A characteristic polynomial for a lattice exciton on a square

The bonds ⟨ij⟩ are 1–2, 1–4, 2–3, 3–4. An electron hops with amplitude −t and a hole with −t′. They have energy U on the same site and V on bonded sites. Enclose the lowest eigenvalue E₀ for
  (a) t = 2; t′ = 3; U = −8; V = −1
  (b) t = 2; t′ = 3; U = −4; V = −1
  (c) t = 1; t′ = 3; U = −6; V = −2
  (d) t = 2; t′ = 3; U = −6; V = 0

Bounds are rounded outwards (lower ones down, upper ones up). Percentages come from the rounded numbers as printed.

(a) Let ψ depend on the particles' sites, in the order named. No off-diagonal element is positive, so by Perron–Frobenius some ground state is nonnegative and has every symmetry. Up to the site permutations (1 2 3 4) and (1 3), the amplitudes (with their weights) are ψ₁ on [1,1] (4), ψ₂ on [1,2] (8), ψ₃ on [1,3] (4). The weight w counts the configurations that share an amplitude. H is symmetric for the squared norm Σ wψ², and ⟨H⟩ = Σ wψ(Hψ)/Σ wψ². On the amplitudes, H acts as
  (Hψ)₁ = −8ψ₁ − 10ψ₂
  (Hψ)₂ = −5ψ₁ − ψ₂ − 5ψ₃
  (Hψ)₃ = −10ψ₂
The sums of the principal minors, size by size, are −8 − 1 = −9; −42 − 50 = −92; 400. So q(x) = det(x − H) = x³ + 9x² − 92x − 400.

Expand about a whole number just below the spectrum: q(−14 + u) = u³ − 33u² + 244u − 92. The roots u are real because H is Hermitian, and positive because the signs alternate. With cₖ the coefficient of uᵏ, Σ 1/u = −c₁/c₀ and Σ 1/u² = (c₁² − 2c₀c₂)/c₀², and each sum exceeds the term of the lowest root. Σ 1/u = 61/23 gives E₀ ≥ −13.6230 (Newton's step), and Σ 1/u² = (244² − 2·92·33)/92² gives E₀ ≥ −14 + 92/√53464 ≥ −13.6022. The quotient of the sums is a weighted mean of the roots, so E₀ ≤ −14 + 244·92/53464 ≤ −13.5801. The trial state ψ = (7, 4, 3) has Hψ = (−96, −54, −40) and ⟨H⟩ = (−2688 − 1728 − 480)/(196 + 128 + 36) = −68/5 = −13.6.

Hence −13.6022 ≤ E₀ ≤ −13.6, a gap of 0.039% of the trial energy's depth below the best unsymmetrized configuration (at −8). Numerically (uncertified) E₀ ≈ −13.60176, so the upper bound has 80% of the slack.

(b) Now
  (Hψ)₁ = −4ψ₁ − 10ψ₂
  (Hψ)₂ = −5ψ₁ − ψ₂ − 5ψ₃
  (Hψ)₃ = −10ψ₂
The minors add to −4 − 1 = −5; −46 − 50 = −96; 200. So q(x) = x³ + 5x² − 96x − 200.

Now q(−12 + u) = u³ − 31u² + 216u − 56. Σ 1/u = 27/7 gives E₀ ≥ −11.7408, and Σ 1/u² = (216² − 2·56·31)/56² gives E₀ ≥ −12 + 56/√43184 ≥ −11.7306. Their quotient gives E₀ ≤ −12 + 216·56/43184 ≤ −11.7198. The trial state ψ = (8, 6, 5) has Hψ = (−92, −71, −60) and ⟨H⟩ = (−2944 − 3408 − 1200)/(256 + 288 + 100) = −1888/161 ≤ −11.7267.

Hence −11.7306 ≤ E₀ ≤ −11.7267, a gap of 0.050% of the trial energy's depth below the best unsymmetrized configuration (at −4). Numerically E₀ ≈ −11.73040, so the upper bound has 95% of the slack.

(c) Now
  (Hψ)₁ = −6ψ₁ − 8ψ₂
  (Hψ)₂ = −4ψ₁ − 2ψ₂ − 4ψ₃
  (Hψ)₃ = −8ψ₂
The minors add to −6 − 2 = −8; −20 − 32 = −52; 192. So q(x) = x³ + 8x² − 52x − 192 = (x − 6)(x² + 14x + 32). The lowest root is E₀ = −7 − √17 ≈ −11.1231.

(d) Now
  (Hψ)₁ = −6ψ₁ − 10ψ₂
  (Hψ)₂ = −5ψ₁ − 5ψ₃
  (Hψ)₃ = −10ψ₂
The minors add to −6; −50 − 50 = −100; 300. So q(x) = x³ + 6x² − 100x − 300.

Now q(−13 + u) = u³ − 33u² + 251u − 183. The roots u are real because H is Hermitian, and positive because the signs alternate. With cₖ the coefficient of uᵏ, Σ 1/u = −c₁/c₀ and Σ 1/u² = (c₁² − 2c₀c₂)/c₀², and each sum exceeds the term of the lowest root. Σ 1/u = 251/183 gives E₀ ≥ −12.2710, and Σ 1/u² = (251² − 2·183·33)/183² gives E₀ ≥ −13 + 183/√50923 ≥ −12.1891. Their quotient gives E₀ ≤ −13 + 251·183/50923 ≤ −12.0979. The trial state ψ = (8, 5, 4) has Hψ = (−98, −60, −50) and ⟨H⟩ = (−3136 − 2400 − 800)/(256 + 200 + 64) = −792/65 ≤ −12.1846.

Hence −12.1891 ≤ E₀ ≤ −12.1846, a gap of 0.073% of the trial energy's depth below the best unsymmetrized configuration (at −6). Numerically E₀ ≈ −12.18594, so the lower bound has 70% of the slack.